A ±J spin glass on the square lattice, repeating every 25 sites

The infinite square lattice consists of the integer points (x, y), with metric R² = x² + y². Spins σ = ±1 have H = −Σ J σσ′, with bonds on the pairs at R² = 1. The couplings have periods (5,0) and (0,5). Counting x from 0 along each row, the rows y = 0 to 4 of a cell are abcde, fghij, klmno, pqrst, uvwxy. Two letters name a bond, which may cross into the next cell. Unless listed, J = 1.

Sample 1: J = −1 on ae, bg, ch, de, gh, no, pu, rs, uy.
Sample 2: J = −1 on ch, cw, ej, kl, ns, pt, uy, wx.
Sample 3: J = −1 on cd, cw, de, di, ej, ey, fk, hm, jo, lm, lq, mr, ot, pt, sx, ty, uy, vw, wx, xy.
Sample 4: J = −1 on ab, af, bc, cd, dx, fj, gh, jo, kl, lq, mn, mr, no, pt, qr, qv, uy, vw, wx.

Bound each sample's ground-state energy per cell, E₀, over all configurations of the infinite lattice.

Per cell, E = −S + 2W, where S is the sum of the strengths |J|, and W is that sum over the broken (positive) terms. A loop with a negative product of J is frustrated: it must break a bond. If such loops are weighted so that those through each term add to at most its strength, their total weight is at most W. Those tried here repeat no letter, and loops must close in the infinite lattice.

Sample 1 has S = 50. Its shortest candidates have 4 terms (abgf, aejf, bchg, cdih, deji, deyx, ghml, ijon, mnsr, nots, pqvu, rsxw), and the best weights give W ≥ 7. Breaking af, cd, de, gh, no, pq, rs in every cell would pay for these, but gives chidxw no break. Allowing up to 6, 8 terms (38, 132 candidates) gives 22/3, 8.
The certificate puts weight 1 on aejf, cdih, deyx, ghml, ijon, mnsr, abvwrqpu, klqvuyto. So E₀ ≥ −50 + 2·8 = −34.
Setting σ = −1 only on a, b, c, d, y, and reversing all spins with each step of (0,5), breaks af, di, gh, no, pu, rs, ty, xy, so W = 8 and E₀ = −34. The shortest loops proved 88% of W. A ground state can break terms with spare strength only at zero density, and here these are bc, bg, cw, fg, fk, kp, pt, st, sx, wx.

Sample 2 has S = 50. Its shortest candidates have 4 terms (aejf, aeyu, bchg, bcwv, cdih, deji, fglk, klqp, kotp, mnsr, nots, rsxw), and the best weights give W ≥ 6.
The certificate puts weight 1 on aeyu, bcwv, deji, fglk, kotp, rsxw. So E₀ ≥ −50 + 2·6 = −38.
Setting σ = −1 only on c, d, e, s, t, x, y breaks ae, bc, di, kl, ot, rs, so W = 6 and E₀ = −38.

Sample 3 has S = 50. Its shortest candidates have 4 terms (aejf, cdxw, deji, deyx, fglk, hinm, ijon, klqp, lmrq, mnsr, nots, ptyu, qrwv, styx), and the best weights give W ≥ 7.
The certificate puts weight 1 on aejf, cdxw, ijon, klqp, mnsr, qrwv, styx. So E₀ ≥ −50 + 2·7 = −36.
Setting σ = +1 only on d, k, m, n, o, p, q, u, v, x, and reversing all spins with each step of (0,5), breaks dx, ej, in, kl, ns, qr, ty, so W = 7 and E₀ = −36. Strength is spare on ab, au, bc, bg, bv, ch, de, di, ey, fg, fk, gh, gl, hi, hm, ko, lm, ot, pt, pu, uv, uy.

Sample 4 has S = 50. Its shortest candidates have 4 terms (abvu, aeyu, cdih, cdxw, deyx, fglk, ghml, hinm, kotp, lmrq, nots, pqvu, qrwv, rsxw), and the best weights give W ≥ 7.
The certificate puts weight 1 on aeyu, fglk, hinm, kotp, lmrq, pqvu, rsxw. So E₀ ≥ −50 + 2·7 = −36.
Setting σ = −1 only on a, c, h, l, m, o, v, and reversing all spins with each step of (5,0) or (0,5), breaks ey, gl, hi, ot, qr, uv, wx, so W = 7 and E₀ = −36. Strength is spare on ab, af, bc, bg, bv, cd, ch, cw, de, di, dx, ej, fj, gh, ij, jo, no, ns, st, ty, vw, xy.

All this took 0.3 s, with the cell's loops already listed.